Spin conditions in density-matrix bounds: ClNCO with N–Cl at 2.8 Å, (6e, 6o)

The model geometry is planar Cs, with these bond lengths in Å: C–O 1.15; C–N 1.20; N–Cl 1.67. Angles: O–C–N 167°, Cl–N–C 141°. Dihedral: O–C–N–Cl 180°. From there N–Cl is set to 2.8 Å, the pieces moving rigidly. H is the Coulomb Hamiltonian of 6 electrons in the 6 natural orbitals of a CASSCF/def2-SVP solution, averaged equally over ³A″ and ¹A′, with 16 inner orbitals (13 a′, 3 a″) kept full. This finite model is defined by its integrals in double precision, and its lower bounds say nothing about the continuum.

Orbitals (Cs labels; main atomic weights):
1 (a′): on N; N 2s 55%, N 2p 41%
2 (a′): mixed; N 2p 63%, O 2p 14%
3 (a″): mixed π; N 2p 70%, O 2p 16%
4 (a′): Cl 3p
5 (a′): in-plane π*(C–O, C–N); C 2p 51%, N 2p 27%
6 (a″): π*(C–O, C–N); C 2p 52%, N 2p 26%

The determinant Φ with occupations |221100⟩ and unpaired spins up lies at −626.2703 hartree. E is H's lowest triplet eigenvalue, in millihartree (mEh) from there, and −E will be called the correlation energy. How much does each way of imposing the spin tighten the lower bound, and can the bounds order the triplet and the singlet of this H?

Energy bounds are rounded outwards (lower ones down, upper ones up). The gaps and percentages that follow come from the printed numbers.

⟨H⟩ is linear in the one- and two-electron density matrices (the moments), so its minimum under conditions that every state obeys is a lower bound, here certified in interval arithmetic. The minimizing moments are called the optimum. With annihilators a, occupations n = a†a and their total N, ⟨B†B⟩ ≥ 0 for any linear combination B of monomials aa (D), a†a† (Q) or a†a (G). For aaa (T1) or a†aa (T2), the three-electron terms cancel in ⟨B†B + BB†⟩ ≥ 0. T2′ is ⟨B†B + CC†⟩ ≥ 0, where C is of type a†aa and B adds single annihilators to it.

Full CI (96 ³A″ functions) gives a state Ψ with the leading weights |221100⟩ 0.903, |211200⟩ 0.060, |210111⟩ 0.013, |201120⟩ 0.011, |022101⟩ 0.0027, |211110⟩ 0.0015 and occupations 1.986, 1.899, 0.988, 1.059, 0.046, 0.022. Another triplet lies only about 0.82 mEh higher, so an optimum may resemble a mixture of states more than Ψ. Ψ proves E ≤ −64.097 and is numerically exact, so a lower bound's gap to that is its own slack. The lowest singlet (¹A′, led by |212100⟩ 0.568, |222000⟩ 0.287) is at most −68.484, the lowest quintet (⁵A″, led by |211110⟩ 0.972, |121110⟩ 0.014) is at most 291.8 and the lowest septet (⁷A′, led by |111111⟩ 1.00) is at most 770.5.

With only ⟨X(N − 6)⟩ = 0, for X = 1 or a†a, every spin is admitted, so the singlet caps the bound at −68.484. ⟨X(S_z − 1)⟩ = 0 admits every S ≥ 1. ⟨S²⟩ = 2 on spin-averaged moments admits mixtures, such as 2/3 singlet and 1/3 quintet (2/3×0 + 1/3×6 = 2). Those trial states give 2/3×(−68.484) + 1/3×291.8 ≈ 51.6, which is above E, so this mixture does no harm. One can also fix ⟨S²⟩ together with any S_z of the triplet. In the top component, S_z = 1, which is Ψ's and has 4 ↑ and 2 ↓ electrons, ⟨S₋S₊⟩ = 2 − 1×2 = 0, so ⟨XS₊⟩ = 0 as well.

Lower bounds on E, with gaps over the correlation energy:
imposed | moments | DQG | DQG+T1 | DQG+T1+T2′ | seconds | ⟨S²⟩ at DQG
no spin | 204 | −88.0 (37%) | −76.26 (19%) | −69.35 (8.2%) | 0.06/0.1/0.7 | 0.73
S², averaged | 204 | −84.2 (31%) | −73.31 (14%) | −66.051 (3.0%) | 0.09/0.1/0.6 | 2.00
S_z = 1 alone | 500 | −69.60 (8.6%) | −66.32 (3.5%) | −64.274 (0.28%) | 0.2/0.5/2.8 | 2.02
S², S_z = 0 | 500 | −83.81 (31%) | −72.74 (13%) | −65.760 (2.6%) | 0.2/0.5/2.8 | 2.00
S², S_z = 1, S₊ | 500 | −69.16 (7.9%) | −66.20 (3.3%) | −64.266 (0.26%) | 0.3/0.5/3.1 | 2.00

The top component closes 75% of the averaged DQG gap.

With S_z = 1 alone, the DQG optimum breaks ⟨XS₊⟩ = 0 for X = a†₃↓a₃↑.
term of XS₊ | Ψ | that optimum
a†₁↑a†₃↓a₃↑a₁↓ | 0.000 | 0.001
a†₂↑a†₃↓a₃↑a₂↓ | 0.000 | 0.002
n₃↓ − n₃↑n₃↓ | 0.001 | 0.009
a†₃↓a†₄↑a₄↓a₃↑ | 0.000 | 0.000
a†₃↓a†₅↑a₅↓a₃↑ | −0.001 | 0.000
a†₃↓a†₆↑a₆↓a₃↑ | 0.000 | −0.002
sum | 0.000 | 0.010

Even in the top component, the DQG optimum violates T1, for example on orbitals 1 [on N], 2 [mixed], 3 [mixed π], 5 [in-plane π*(C–O, C–N)] and 6 [π*(C–O, C–N)]. Take B₁ = a₃↑a₂↑a₁↓ and B₂ = a₆↑a₅↑a₁↓ (braces are anticommutators).
rounded mean of | Ψ | DQG
{B₁†, B₁} = n₁↓n₂↑n₃↑ + (1−n₁↓)(1−n₂↑)(1−n₃↑) = 1 − n₁↓ − n₂↑ − n₃↑ + n₁↓n₂↑ + n₁↓n₃↑ + n₂↑n₃↑ | 0.966 | 0.963
{B₂†, B₂} = n₁↓n₅↑n₆↑ + (1−n₁↓)(1−n₅↑)(1−n₆↑) | 0.006 | 0.000
{B₁†, B₂} = [n₁↓ + (1−n₁↓)]a†₂↑a†₃↑a₆↑a₅↑ = a†₂↑a†₃↑a₆↑a₅↑ | −0.068 | −0.058
In the last column B₂ has a mean square of about zero, which by Cauchy–Schwarz leaves no room for such a cross term. For B = B₁ + 11B₂, ⟨B†B + BB†⟩ = 0.963 + 121×0.000 − 22×0.058 = −0.313, against 0.196 in Ψ. Alone, this 2×2 block gives E ≥ −69.11, closing 1.0% of the gap.

There too, the DQG optimum violates T2, for example on orbitals 2 [mixed], 3 [mixed π] and 6 [π*(C–O, C–N)]. For B = a†₂↓a₆↑a₃↑, {B†, B} = (1−n₂↓)n₃↑n₆↑ + n₂↓(1−n₃↑)(1−n₆↑) = n₂↓ − n₂↓n₃↑ − n₂↓n₆↑ + n₃↑n₆↑ has the mean 0.001 in Ψ, but −0.002 in that optimum. Alone, this inequality gives E ≥ −69.10, closing 1.2% of the gap.

With averaged moments, the DQG optimum violates T1, for example on orbitals 3 [mixed π] and 6 [π*(C–O, C–N)]. For B = a₆↑a₃↓a₃↑, {B†, B} = n₃↑n₃↓n₆↑ + (1−n₃↑)(1−n₃↓)(1−n₆↑) = 1 − n₃↑ − n₃↓ − n₆↑ + n₃↑n₃↓ + n₃↑n₆↑ + n₃↓n₆↑ has the mean 0.009 in the averaged Ψ, but −0.007 in that optimum.

The singlet is bounded with averaged moments and ⟨S²⟩ = 0. With the top component's bounds and the two trial energies, that encloses its height above the triplet.
conditions | singlet ≥ | at least | at most
DQG | −85.90 | −85.90 − (−64.097) = −21.803 | −68.484 − (−69.16) = 0.676
DQG+T1 | −75.16 | −75.16 − (−64.097) = −11.063 | −68.484 − (−66.20) = −2.284
DQG+T1+T2′ | −69.067 | −69.067 − (−64.097) = −4.970 | −68.484 − (−64.266) = −4.218
DQG+T1 proves that the singlet is the lower of the two in these orbitals, and the last rung pins the splitting to a width of 0.752, or 17% of the trial energies' difference.